The order of the low levels of two electrons on two charges 5/4 at R = 0.8 bohr

Two electrons move in the continuum around fixed point charges: X(1) and X(2) are a distance R apart, where R = 0.8. In atomic units Ĥ = h₁ + h₂ + 1/r₁₂, with h = −∇²/2 − (5/4)/r_X(1) − (5/4)/r_X(2). Energies omit the Coulomb energy among the centres, (25/16)/0.8 ≈ 1.953. The point group is D∞h, of whose rotations about the z axis only multiples of 45° are used to sort the states. Levels are numbered 1¹Σg⁺, 2¹Σg⁺, … in each sector. How much of their order can be proved?

Bounds are rounded outwards (lower ones down, upper ones up). Gaps come from the printed numbers.

The states of h below −0.162 are counted by the eigenvalues above 1 of its Birman–Schwinger kernel. Expanding that in 1300 Sturmians, with a bound on the rest, shows that eigenvalue number 31 is at most 0.902, so there are only 30: 6×σg + 4×σu + 4×πu + 2×πg + 2×δg + δu + φu. Gaussian orbitals |i⟩ approximate those, and 2×σu + 2×πu + 3×σg + δg + πg more allow for correlation. Bounds on their residuals prove h ≥ Σ eᵢ|i⟩⟨i| − 0.162(1 − P), where P projects on all 43. These are the main ones used below, with their radius about the centre of charge and their e:

orbital | √⟨r²⟩ | e
1σg | 0.935 | −2.2685
1σu | 1.93 | −0.8826
1πu | 2.32 | −0.7409
2σg | 3.05 | −0.6609

Without repulsion a configuration has its bare energy, the sum of its e. A state with an electron outside P is only known to lie above −2.2685 − 0.162 = −2.4305, a ceiling on every bound from these orbitals. Bazley's projection restores part of the repulsion: by Cauchy–Schwarz, 1/r₁₂ is at least the operator that is (Q r₁₂ Q)⁻¹ on a set Q of configurations and 0 elsewhere, so that replacement lowers every level. Here Q holds all 1849 products, and the true Ĥ in the same space gives upper bounds (21 s). Each gap is relative to the level's distance below the one-electron ion at −2.268.

level | leading configuration (uncertified) | its bare energy | lower | upper | gap
1¹Σg⁺ | (1σg)² 95% | −2.2685 − 2.2685 = −4.5370 | −3.573 | −3.532 | 3.2%
1³Σu⁺ | 1σg 1σu 89% | −2.2685 − 0.8826 = −3.1511 | −2.645 | −2.640 | 1.3%
1³Σg⁺ | 1σg 2σg 89% | −2.2685 − 0.6609 = −2.9294 | −2.581 | −2.579 | 0.64%
1³Πu | 1σg 1πu 84% | −2.2685 − 0.7409 = −3.0094 | −2.572 | −2.569 | 1.0%
1¹Σu⁺ | 1σg 1σu 65% | −2.2685 − 0.8826 = −3.1511 | −2.571 | −2.561 | 3.4%
2¹Σg⁺ | 1σg 2σg 72% | −2.2685 − 0.6609 = −2.9294 | −2.546 | −2.539 | 2.6%
1¹Πu | 1σg 1πu 71% | −2.2685 − 0.7409 = −3.0094 | −2.542 | −2.536 | 2.2%

The same calculation puts every other level at −2.431 or above, so exactly 3·1 + 1·2 + 2·3 + 1·6 = 17 states lie lower, counting each level's spin and spatial degeneracy. The proved order is 1¹Σg⁺ < 1³Σu⁺ < 1³Σg⁺ < {1³Πu, 1¹Σu⁺} < {2¹Σg⁺, 1¹Πu}, with overlapping enclosures in braces. Repulsion puts 1³Σg⁺ below 1¹Σu⁺, although 1σg 2σg starts 0.2217 above 1σg 1σu.

Separate Temple–Lehmann bounds with correlated Gaussians narrow 1¹Σg⁺ to [−3.53658910, −3.53658701], 1³Σu⁺ to [−2.6412484, −2.6412342], 1³Σg⁺ to [−2.5799008, −2.5798874] and 2¹Σg⁺ to [−2.540508, −2.540488].

Where one configuration makes up at least half of both a triplet and a singlet of the same symmetry, the best of these enclosures test Hund's rule. The means are those of the pure configuration in each spin:

configuration | levels | ⟨r₁₂⟩ | ⟨1/r₁₂⟩ | singlet − triplet | lower level
1σg 1σu | 1³Σu⁺, 1¹Σu⁺ | 2.11, 1.78 | 0.565, 0.780 | [0.0702342, 0.0802484] | triplet
1σg 2σg | 1³Σg⁺, 2¹Σg⁺ | 2.99, 2.94 | 0.389, 0.474 | [0.0393794, 0.0394128] | triplet
1σg 1πu | 1³Πu, 1¹Πu | 2.39, 2.19 | 0.499, 0.604 | [0.027, 0.036] | triplet